Moment hierarchy for the spin-1/2 anisotropic XY model on a modulated simple cubic lattice, J = (0.5, 0.2, 0.3, 1), η = −0.5

Spins 1/2 with Pauli matrices X, Y, Z sit on an infinite simple cubic lattice with a periodic pattern of couplings. Its 3D cell has three sites (A1, A2, B), and B(1,0,0) is B shifted by (1,0,0) cells. Each cell's nine bonds form four symmetry classes:
class 1, J₁ = 0.5: A1–A2 (making dimers)
class 2, J₂ = 0.2: B–B(1,0,0), B–B(0,1,0) (making sheets)
class 3, J₃ = 0.3: A1–A1(1,0,0), A1–A1(0,1,0), A2–A2(1,0,0), A2–A2(0,1,0) (making sheets)
class 4, J₄ = 1: A1–B(0,0,−1), A2–B (making three-site paths)
H = Σ J (XᵢXⱼ + η YᵢYⱼ) counts each bond once, with η = −0.5. Bound the ground-state energy per site, e.

Bounds and proved ranges are rounded outwards (lower ends down, upper ends up). Gaps and percentages come from the printed numbers.

Let x₁, x₂, x₃, x₄ be the means of ⟨XX⟩ over each class and y₁, y₂, y₃, y₄ those of ⟨YY⟩ over each class. Then e = (1/6)x₁ + (2/15)x₂ + 0.4 x₃ + (2/3)x₄ − (1/12)y₁ − (1/15)y₂ − 0.2 y₃ − (1/3)y₄. One bond splits into blocks with ZZ = −1 and 1, with levels −0.25, 0.25, −0.75, 0.75 in class 1; −0.1, 0.1, −0.3, 0.3 in class 2; −0.15, 0.15, −0.45, 0.45 in class 3; −0.5, 0.5, −1.5, 1.5 in class 4. Term by term, e ≥ −(1/3) × 0.75 − (2/3) × 0.3 − (4/3) × 0.45 − (2/3) × 1.5 = −2.0500.

Any state bounds e from above. These repeat a unit along the given cell vectors, perhaps with commuting or disjoint gates on top, so that interval arithmetic can evaluate them on the infinite lattice.
optimized unit | repeated by | e ≤
six unentangled spins | (1,1,0) (1,0,−1) (1,−1,0) | −1.3666
six spins with 18 commuting gates exp(−iθSᶻSᶻ), one a bond, in local axes | (1,1,0) (1,0,−1) (1,−1,0) | −1.3962
one 12-site cluster | (2,0,0) (1,0,−1) (0,2,0) | −1.3927
one 12-site cluster joined by three 4-site gates | (2,0,0) (1,0,−1) (0,2,0) | −1.3950

The matrix ⟨P†Q⟩ over any list of operators is positive semidefinite in every state. A ground state averaged over symmetries keeps its energy, so entries can be equated under translations and 16 point operations, and many vanish or coincide by spin symmetries and time reversal. Optimizing over the remaining entries, or moments, is a semidefinite program, whose dual certificate is verified in interval arithmetic. Lists are centred on A1 and B, with 1 included, and reach is the sum of an operator's sites' distances from the centre, in bonds. For example, with A1, A2, A1(1,0,0), B(0,0,−1) as sites 0 to 3, the matrix's real part includes
P \ Q | X₀ | X₁ | X₂ | iZ₀Y₂ | iZ₀Y₃
X₀ | 1 | x₁ | x₃ | y₃ | y₄
X₁ | x₁ | 1 | ⟨X₁X₂⟩ | 0 | 0
X₂ | x₃ | ⟨X₁X₂⟩ | 1 | −⟨Z₀Z₂⟩ | 0
iZ₀Y₂ | y₃ | 0 | −⟨Z₀Z₂⟩ | 1 | ⟨Y₂Y₃⟩
iZ₀Y₃ | y₄ | 0 | 0 | ⟨Y₂Y₃⟩ | 1

rung | operators added (how many at each centre) | moments | e ≥ | relative gap to −1.3962 | seconds
1 | X, Y, Z to reach 1 (21+21); H's own bond strings to reach 1 (12+12) | 36 | −1.5280 | 9.4% | <0.1
2 | X, Y, Z to reach 5 (693+693); H's own bond strings to reach 3 (72+72) | 1263 | −1.5280 | 9.4% | 10
3 | other Pauli strings on bonds to reach 1 (42+42) | 1353 | −1.4002 | 0.29% | 12
4 | H's own bond strings to reach 5 (228+228); other Pauli strings on bonds to reach 3 (252+252) | 3553 | −1.4000 | 0.27% | 42

Starting from rung 3's −1.4002, each group of operators is either dropped or extended by one shell, and the extensions' gains were used to choose rung 4:
operators | e ≥ if dropped | next reach (how many) | moments | e ≥ if extended
X, Y, Z | −1.4278 | not run | – | –
H's own bond strings | −1.4002 | 5 (228+228) | 2333 | −1.4002
other Pauli strings on bonds | −1.5280 | 3 (252+252) | 2463 | −1.4000
Dropping other Pauli strings on bonds costs most, 0.1278 or 3195% of that rung's gap. Of the extensions that were run, that of other Pauli strings on bonds gains most, 0.0002 or 5.0% of that rung's gap.

Rung 4 raises the −2.0500 found by hand to −1.4000, with a separate certificate that isn't printed. So −1.4000 ≤ e ≤ −1.3962, which is 0.0296 to 0.0334 below the unentangled state's −1.3666. Diagonalizing 15 sites with periods (2,−1,0) (1,2,0) (1,0,1) gives an uncertified −0.9813, which the upper bound rules out for the infinite lattice. Minimizing and maximizing a mean under rung 3 and e ≤ −1.3962 bounds it too.
symmetry-averaged mean | rung 4, uncertified | best trial state | proved range
x₁ | −0.972 | −0.977 | −0.990 to −0.938
x₂ | −0.952 | −0.960 | −0.982 to −0.907
x₃ | −0.968 | −0.974 | not run
x₄ | −0.984 | −0.986 | not run
y₁ | 0.074 | 0.055 | not run
y₂ | 0.024 | 0.018 | not run
y₃ | 0.043 | 0.030 | not run
y₄ | 0.156 | 0.139 | 0.096 to 0.217
XX on A1–A2(1,0,0) (2 steps) | 0.965 | not run | 0.930 to 0.986
XX on A1–A1(1,1,0) (2 steps) | 0.964 | not run | 0.929 to 0.986
XX on A1–A2(1,1,0) (3 steps) | −0.964 | not run | −0.986 to −0.927
XX on A1–B(1,1,−1) (3 steps) | −0.957 | not run | not run
XX on A1–B(1,1,0) (4 steps) | 0.956 | not run | not run

At other values of η, rung 3 and a state with commuting gates, its repeating unit and angles chosen afresh for each row, give these bounds, beside some of the rung's uncertified means:
η | e ≥ | e ≤ | relative gap | y₁ | y₂ | y₃ | y₄ | XX on A1–A2(1,0,0)
−1.1 | −1.6384 | −1.6079 | 1.9% | 0.83 | 0.77 | 0.81 | 0.89 | 0.14
−0.9 | −1.4862 | −1.4599 | 1.8% | 0.21 | 0.12 | 0.16 | 0.35 | 0.82
−0.7 | −1.4342 | −1.4239 | 0.72% | 0.12 | 0.04 | 0.07 | 0.23 | 0.92
−0.3 | −1.3786 | −1.3773 | 0.094% | 0.04 | 0.01 | 0.02 | 0.09 | 0.99
−0.1 | −1.3680 | −1.3678 | 0.015% | 0.01 | 0.004 | 0.01 | 0.03 | 1.00
0.3 | −1.3786 | −1.3773 | 0.094% | −0.04 | −0.01 | −0.02 | −0.09 | 0.99